Density-matrix bounds for HAlCl as Cl–Al–H bends, (7e, 7o)

The model geometry is Cs, with these bond lengths in Å: Al–Cl 2.12; Al–H 1.61. Angle: H–Al–Cl 116°. From there the angle Cl–Al–H is set to θ = 90°, 105°, 120°, 135°, 150°, 165° and 180°. At each point H is the Coulomb Hamiltonian of 7 electrons in the 7 natural orbitals of a ²A′ CASSCF/def2-SVP solution, with 12 inner orbitals (10 a′, 2 a″) kept full. This finite model is defined by its integrals in double precision, and its lower bounds say nothing about the continuum.

Orbitals at 120° (Cs labels; main atomic weights; outer means beyond the valence shells):
1 (a″): Cl 3pπ
2 (a′): σ(Al–Cl); Cl 3p 71%, Al 3s 13%
3 (a′): σ(Al–H); H 1s 52%, Al 3p 20%
4 (a′): on Al; Al 3p 50%, Al 3s 38%
5 (a′): σ*(Al–H); Al 3p 36%, H 1s 35%
6 (a′), 7 (a″): outer Cl d

E(θ) is H's lowest doublet eigenvalue, in millihartree (mEh) from −701.808 hartree. The correlation energy will mean its depth below Φ, the high-spin determinant of these orbitals with most weight in that state. How do the lower bounds hold up along this path, and what do they prove about its shape?

Energy bounds are rounded outwards (lower ones down, upper ones up). The gaps and percentages that follow come from the printed numbers.

⟨H⟩ is linear in the one- and two-electron density matrices (the moments), so its minimum under conditions that every state obeys is a lower bound, here certified in interval arithmetic. The minimizing moments are called the optimum. With annihilators a, occupations n = a†a and their total N, ⟨B†B⟩ ≥ 0 for any linear combination B of monomials aa (D), a†a† (Q) or a†a (G). For aaa (T1) or a†aa (T2), the three-electron terms cancel in ⟨B†B + BB†⟩ ≥ 0. With S_z = S = 1/2, the sum rules are ⟨X(N↑ − 4)⟩ = ⟨X(N↓ − 3)⟩ = ⟨XS₊⟩ = 0 for X = 1 or a†a.

Full CI gives the trial state Ψ (²A′), which is numerically exact, so the gaps below are the lower bounds' own slack.
θ | natural occupations | weight of Φ | correlation energy | E ≤
90° | 1.99 1.98 1.97 1.00 0.03 0.01 0.01 | 0.97 | 44.9 | −28.335
105° | 1.99 1.98 1.98 1.00 0.02 0.01 0.01 | 0.97 | 43.5 | −40.191
120° | 1.99 1.98 1.98 1.00 0.02 0.01 0.01 | 0.97 | 43.2 | −42.669
135° | 1.99 1.98 1.98 1.00 0.02 0.01 0.01 | 0.97 | 43.5 | −37.475
150° | 1.99 1.98 1.97 1.00 0.03 0.01 0.01 | 0.97 | 44.3 | −25.608
165° | 1.99 1.98 1.97 1.00 0.03 0.01 0.01 | 0.97 | 45.5 | −7.617
180° | 1.99 1.98 1.97 1.00 0.04 0.02 0.01 | 0.96 | 46.9 | 16.117

Lower bounds, with each gap as a share of the correlation energy:
θ | DQ | DQG | DQG+T1 | DQG+T1+T2
90° | −103.2 (167%) | −29.406 (2.4%) | −28.544 (0.47%) | −28.351 (0.036%)
105° | −114.9 (172%) | −41.236 (2.4%) | −40.395 (0.47%) | −40.206 (0.034%)
120° | −118.1 (175%) | −43.767 (2.5%) | −42.887 (0.50%) | −42.684 (0.035%)
135° | −113.6 (175%) | −38.648 (2.7%) | −37.712 (0.54%) | −37.491 (0.037%)
150° | −102.4 (173%) | −26.863 (2.8%) | −25.867 (0.58%) | −25.626 (0.041%)
165° | −84.9 (170%) | −8.970 (3.0%) | −7.901 (0.62%) | −7.635 (0.040%)
180° | −61.0 (164%) | 14.642 (3.1%) | 15.807 (0.66%) | 16.097 (0.043%)
mean seconds | 0.8 | 1.4 | 2.7 | 18

Next is the DQG optimum, uncertified. An eigenvalue is the least value of a condition's mean square over B with coefficients of norm 1 (– if above −10⁻⁵).
θ | DQG gap | largest difference from Ψ's occupations | T1 eigenvalue | T2 eigenvalue | gap closed by T1
90° | 1.071 | 0.0016 | −0.0019 | −0.0031 | 80%
105° | 1.045 | 0.0015 | −0.0017 | −0.0030 | 80%
120° | 1.098 | 0.0014 | −0.0018 | −0.0031 | 80%
135° | 1.173 | 0.0015 | −0.0019 | −0.0032 | 80%
150° | 1.255 | 0.0016 | −0.0021 | −0.0035 | 79%
165° | 1.353 | 0.0017 | −0.0023 | −0.0037 | 79%
180° | 1.475 | 0.0019 | −0.0024 | −0.0041 | 79%

At 120°, Ψ has the leading weights |2221000⟩ 0.973, |2201200⟩ 0.0061, |1121011⟩ 0.0046 (digits are occupations of that point's natural orbitals, in order). The DQG optimum violates T1, for example on orbitals 1 [Cl 3pπ], 2 [σ(Al–Cl)] and 6, 7 [outer Cl d]. Take B₁ = a₆↓a₂↑a₁↑ and B₂ = a₇↑a₁↓a₁↑ (braces are anticommutators).
rounded mean of | Ψ | DQG
{B₁†, B₁} = n₁↑n₂↑n₆↓ + (1−n₁↑)(1−n₂↑)(1−n₆↓) = 1 − n₁↑ − n₂↑ − n₆↓ + n₁↑n₂↑ + n₁↑n₆↓ + n₂↑n₆↓ | 0.0041 | 0.0047
{B₂†, B₂} = n₁↑n₁↓n₇↑ + (1−n₁↑)(1−n₁↓)(1−n₇↑) | 0.0029 | 0.0017
{B₁†, B₂} = [n₁↑ + (1−n₁↑)]a†₂↑a†₆↓a₇↑a₁↓ = a†₂↑a†₆↓a₇↑a₁↓ | 0.0030 | 0.0035
In the last column the cross term's size exceeds the Cauchy–Schwarz limit √(0.0047×0.0017) = 0.0028. For B = B₁ − 2B₂, ⟨B†B + BB†⟩ = 0.0047 + 4×0.0017 − 4×0.0035 = −0.0025, against 0.0037 in Ψ. Alone, this 2×2 block gives E ≥ −43.753, closing 1.3% of the gap.

That optimum also violates T2, for example on orbitals 1 [Cl 3pπ], 2 [σ(Al–Cl)] and 6, 7 [outer Cl d]. Take B₁ = a†₇↓a₇↑a₂↓ and B₂ = a†₆↑a₇↑a₁↑.
rounded mean of | Ψ | DQG
{B₁†, B₁} = n₂↓n₇↑(1−n₇↓) + (1−n₂↓)(1−n₇↑)n₇↓ = n₇↓ + n₂↓n₇↑ − n₂↓n₇↓ − n₇↑n₇↓ | 0.0041 | 0.0037
{B₂†, B₂} = n₁↑(1−n₆↑)n₇↑ + (1−n₁↑)n₆↑(1−n₇↑) | 0.0033 | 0.0021
{B₁†, B₂} = −[n₇↑ + (1−n₇↑)]a†₂↓a†₆↑a₇↓a₁↑ = −a†₂↓a†₆↑a₇↓a₁↑ | −0.0030 | −0.0035
In the last column the cross term's size exceeds the Cauchy–Schwarz limit √(0.0037×0.0021) = 0.0028. For B = B₁ + B₂, ⟨B†B + BB†⟩ = 0.0037 + 0.0021 − 2×0.0035 = −0.0012, against 0.0014 in Ψ. Alone, this 2×2 block gives E ≥ −43.759, closing 0.7% of the gap.

At 180°, where the DQG gap is largest in mEh, Ψ has the leading weights |2221000⟩ 0.965, |2201200⟩ 0.011, |1121011⟩ 0.0052. The DQG optimum violates T2, for example on orbitals 1 [Cl 3pπ], 2 [σ(Al–Cl)] and 6, 7 [outer Cl d]. Take B₁ = a†₇↑a₇↓a₂↓ and B₂ = a†₆↑a₇↓a₁↓.
rounded mean of | Ψ | DQG
{B₁†, B₁} = n₂↓(1−n₇↑)n₇↓ + (1−n₂↓)n₇↑(1−n₇↓) = n₇↑ − n₂↓n₇↑ + n₂↓n₇↓ − n₇↑n₇↓ | 0.0020 | 0.0018
{B₂†, B₂} = n₁↓(1−n₆↑)n₇↓ + (1−n₁↓)n₆↑(1−n₇↓) | 0.0028 | 0.0016
{B₁†, B₂} = −[n₇↓ + (1−n₇↓)]a†₂↓a†₆↑a₇↑a₁↓ = −a†₂↓a†₆↑a₇↑a₁↓ | −0.0022 | −0.0028
In the last column the cross term's size exceeds the Cauchy–Schwarz limit √(0.0018×0.0016) = 0.0017. For B = B₁ + B₂, ⟨B†B + BB†⟩ = 0.0018 + 0.0016 − 2×0.0028 = −0.0022, against 0.0004 in Ψ. Alone, this 2×2 block gives E ≥ 14.714, closing 4.9% of the gap.

That optimum also violates T1, for example on orbitals 1 [Cl 3pπ], 2 [σ(Al–Cl)] and 6, 7 [outer Cl d]. Take B₁ = a₆↑a₂↓a₁↓ and B₂ = a₇↓a₁↓a₁↑.
rounded mean of | Ψ | DQG
{B₁†, B₁} = n₁↓n₂↓n₆↑ + (1−n₁↓)(1−n₂↓)(1−n₆↑) = 1 − n₁↓ − n₂↓ − n₆↑ + n₁↓n₂↓ + n₁↓n₆↑ + n₂↓n₆↑ | 0.0041 | 0.0046
{B₂†, B₂} = n₁↑n₁↓n₇↓ + (1−n₁↑)(1−n₁↓)(1−n₇↓) | 0.0028 | 0.0013
{B₁†, B₂} = −[n₁↓ + (1−n₁↓)]a†₂↓a†₆↑a₇↓a₁↑ = −a†₂↓a†₆↑a₇↓a₁↑ | 0.0031 | 0.0037
In the last column the cross term's size exceeds the Cauchy–Schwarz limit √(0.0046×0.0013) = 0.0024. For B = B₁ − B₂, ⟨B†B + BB†⟩ = 0.0046 + 0.0013 − 2×0.0037 = −0.0015, against 0.0007 in Ψ. Alone, this 2×2 block gives E ≥ 14.685, closing 2.9% of the gap.

One point's lower bound and another's upper bound enclose E(180°) − E(120°), which the trial energies put at 58.786.
conditions | at least | at most | width over that
DQG | 14.642 − (−42.669) = 57.311 | 16.117 − (−43.767) = 59.884 | 4.4%
DQG+T1 | 15.807 − (−42.669) = 58.476 | 16.117 − (−42.887) = 59.004 | 0.90%
DQG+T1+T2 | 16.097 − (−42.669) = 58.766 | 16.117 − (−42.684) = 58.801 | 0.060%
DQG proves that 120° is the lowest of these points in this orbital space, whereas DQ cannot rule out 90°, 105°, 135°, 150°, 165° or 180°.